C–H stretches of bromoacetaldehyde with 4 quanta

In bromoacetaldehyde (SMILES O=CCBr), with the dihedral Br–C–C–O near 130°, take 2 C–H bonds that share their C atom, namely those of the CH₂ group, and no other motion. With Δrᵢ a bond's extension and Morse parameters a = (1.93, 1.95) Å⁻¹, let xᵢ = aᵢΔrᵢ ∈ ℝ, pᵢ = −i∂/∂xᵢ and yᵢ = 1 − exp(−xᵢ). Masses, angles and B3LYP/def2-SVP force constants, rounded, give in cm⁻¹

H = 67.5p₁² + 68.9p₂² − 3.73p₁p₂ + 37000y₁² + 35300y₂² + 110y₁y₂.

With eigenvalues E₀ ≤ E₁ ≤ … counted by multiplicity, enclose the cluster E₁₀ to E₁₄, in which the bonds share 4 quanta. All claims are about this model, not about experiment.

Bounds, including derived ones and the highest Ritz value, are rounded outwards (lower ones down, upper ones up), and the fraction paid for each cross term is rounded up. Percentages come from the printed numbers.

Uncoupled, the Morse levels are 3160.696(v + ½) − 67.5(v + ½)² for bond 1 and 3119.083(v + ½) − 68.9(v + ½)² for bond 2. In products of those states the cluster's diagonal energies are 14399.0 for |40⟩; 14760.3 for |31⟩; 14848.2 for |22⟩; 14663.0 for |13⟩; 14204.6 for |04⟩. Moving one quantum gives elements such as ⟨40|H|31⟩ = −67.9, ⟨31|H|22⟩ = −83.4, ⟨22|H|13⟩ = −83.3 and ⟨13|H|04⟩ = −67.6; for harmonic bonds 1 and 2 with a single quantum it would be −1.865·23.02 + 55/23.02 = −40.5, where 23.02 is the geometric mean of √(37000/67.5) and √(35300/68.9). The eigenvalues of this block are the usual local-mode estimate, and are not bounds.

To count levels, pay for each cross term out of its two squares (2|ab| ≤ a² + b²). That leaves 0.972 of the pᵢ² terms and 0.998 of the yᵢ² terms, so H is at least a sum of Morse oscillators with levels 3113.015(v + ½) − 65.61(v + ½)² for bond 1 and 3072.029(v + ½) − 66.9708(v + ½)² for bond 2. It gives E₁₀ ≥ 14008, which is 185 too low. But it has just 15 states with at most 4 quanta, and the lowest of the others, |05⟩, proves E₁₅ ≥ 16410.3.

That is 1489 above the highest Ritz value in those 15 products, 14920.82, so Temple's inequality, with that Ritz vector's variance, gives E₁₄ ≥ 14911.59. For the other levels it would divide by spacings inside the cluster. Lehmann's method needs only the outer gap: if (H − λ)(H − 16410.3) is negative on a j-dimensional space, then E_(15−j) > λ. The table gives the distance between Lehmann's and Ritz's bounds before rounding (but with their floating-point margins), for three levels and for the widest in the cluster, which is also given relative to the cluster's spread of 725.

quanta in the basis | functions | E₀ | E₁₀ | E₁₄ | widest | widest/spread | time
≤ 4 | 15 | 9.1×10⁻⁵ | 3.9 | 9.2 | 9.2 | 1.3% | 40 ms
≤ 6 | 28 | 1.7×10⁻⁶ | 0.77 | 0.69 | 1.8 | 0.25% | 30 ms
≤ 8 | 45 | 4.1×10⁻⁷ | 0.025 | 0.019 | 0.046 | 0.0063% | 40 ms
≤ 10 | 66 | 4.5×10⁻⁷ | 0.0014 | 0.00081 | 0.0016 | 0.00022% | 60 ms

The best enclosures are 3105.52377 ≤ E₀ ≤ 3105.52378 and the following. The last column is the Ritz state's weight on products with all quanta in one bond, uncertified.

level | enclosure | block's eigenvalue | which is | weight
E₁₀ | [14193.1017, 14193.1033] | 14194.42 | too high | 0.98
E₁₁ | [14384.4834, 14384.4848] | 14385.84 | too high | 0.96
E₁₂ | [14629.4786, 14629.4804] | 14631.27 | too high | 0.03
E₁₃ | [14742.0295, 14742.0310] | 14743.87 | too high | 0.03
E₁₄ | [14918.1677, 14918.1686] | 14919.75 | too high | 0.003

The same calculation encloses the lower clusters. The lowest 2 levels of a cluster span [87.890, 87.891] with 1 quantum, [89.817, 89.818] with 2, [136.22, 136.23] with 3 and [191.38, 191.39] with 4. So for these C–H bonds the span provably grows from 1 to 4 quanta.

Gaps and ratios use the printed bounds unless stated. Intermediate decimals and uncertified values are each rounded from full precision.